Rydberg blockade on a 23-site patch of the maple-leaf lattice, at detuning Δ = 6

23 atoms sit on a triangular grid of spacing 1 (dots are empty):
   .   1   2   3   .   .
 4   5   6   7   8   .
   9  10   .  11  12  13
 .  14  15  16  17  18
  19  20  21  22   .   .
 .   .   .  23   .   .
A radius of 1.9 blockades 80 pairs. No such pair may be doubly excited. In units of half the Rabi frequency, H = −Σ σˣᵢ − Δk on the allowed configurations, where k counts excited atoms and Δ = 6. Bound the lowest energy E₀.

Bounds, including those on Hψ/ψ, ⟨k⟩ and the cliques' levels, are rounded outwards (lower ones down, upper ones up) unless marked ≈. Widths come from the printed bounds.

Keeping the blockade only inside the cliques {1,2,6,7}, {3,8,11}, {4,5,9,10}, {12,13,17,18}, {14,15,19,20}, {16,21,22,23} enlarges the space, which can only lower the energy. Each clique is then a superatom whose drive grows as √size, with lowest level −(6 + √(36 + 4×4))/2 > −6.606 and −(6 + √(36 + 4×3))/2 > −6.465, so E₀ ≥ −5×6.606 − 6.465 = −39.495.

Off-diagonal elements are ≤ 0, so E₀ ≥ min Hψ/ψ for any ψ > 0 (Barta). The N(k) configurations with k excitations leave at most F(k) atoms free to be excited. Take ψ = 1.7ᵏ. Then Hψ/ψ (last column) is lowest for an excited set that leaves the most free:
k | N | such a set | its free atoms | F | −k/1.7 − 6k − 1.7F ≥
0 | 1 | {} | {1…23} | 23 | −39.1
1 | 23 | {4} | {2,3,6,7,8,11…23} | 18 | −37.19
2 | 173 | {4,19} | {2,3,6,7,8,11,12,13,16,17,18,21,22,23} | 14 | −36.98
3 | 520 | {4,14,23} | {2,3,6,7,8,11,12,13,17,18} | 10 | −36.77
4 | 623 | {4,6,8,18} | {14,16,19,20,21,23} | 6 | −36.56
5 | 252 | {4,6,8,18,19} | {16,21,23} | 3 | −38.05
6 | 12 | {1,3,9,12,20,22} | {} | 0 | −39.53
So this ψ gives E₀ ≥ −39.53. From above, ψ = 20ᵏ weights the rows by N×400ᵏ, mostly k = 5 (4.99%) and k = 6 (94.98%). The unrounded weights give ⟨k⟩ ≥ 5.9495, so E₀ ≤ −(6 + 2/20)⟨k⟩ ≤ −36.29.

Now let ψ be any function of k. Barta gives E₀ ≥ −38.8 if every ratio r(k) = ψ(k+1)/ψ(k) has F(k)r(k) ≤ 38.8 − 6k − k/r(k−1). Rounding each down:
  r(0) = 38.8/23 → 1.686
  r(1) = (38.8 − 6 − 1/1.686)/18 → 1.789
  r(2) = (38.8 − 12 − 2/1.789)/14 → 1.834
  r(3) = (38.8 − 18 − 3/1.834)/10 → 1.916
  r(4) = (38.8 − 24 − 4/1.916)/6 → 2.118
  r(5) = (38.8 − 30 − 5/2.118)/3 → 2.146
and finally 38.8 − 36 − 6/2.146 ≈ 0.0041 ≥ 0. This is a tridiagonal eigenproblem with squared off-diagonals (k+1)F(k) = 23, 36, 42, 40, 30, 18. Rayleigh's upper bound replaces F(k) by its mean (k+1)N(k+1)/N(k), giving 23, 2²×173/23 ≈ 30.1, 3²×520/173 ≈ 27.1, 4²×623/520 ≈ 19.2, 5²×252/623 ≈ 10.1, 6²×12/252 ≈ 1.71.

Barta's and Rayleigh's bounds, each optimized separately, with parameters counted after symmetry and widths relative to the 1.3551 that driving provably gains below −36:
  ψ(k), from the two tridiagonal eigenvalues (6 parameters): [−38.7967, −36.3166], 183%
  a factor per excited atom (23 parameters): [−39.0541, −37.3426], 126%
  × a function of k (28 parameters, 0.1 s): [−37.8517, −37.3427], 38%
  × a factor per free atom (51 parameters, 0.6 s): [−37.3971, −37.3551], 3.1%
  eigenvector (all 1604 configurations): [−37.3552, −37.3551]

With 51 parameters, the ψ found by minimizing ⟨H⟩ has min Hψ/ψ ≈ −75.32, while Barta's best ψ has ⟨H⟩ ≈ −36.90.

Eigenvectors also give E₀ ≥ −35.9094 at Δ = 5.75 and −38.8049 at 6.25. By concavity in Δ, the ground state's ⟨k⟩ lies between 4(37.3551 − 35.9094) = 5.7828 and 4(38.8049 − 37.3551) = 5.7992. So a measurement finds one of the 12 maximum independent sets with probability ≥ ⟨k⟩ − 5 ≥ 0.7828 (numerically 0.81).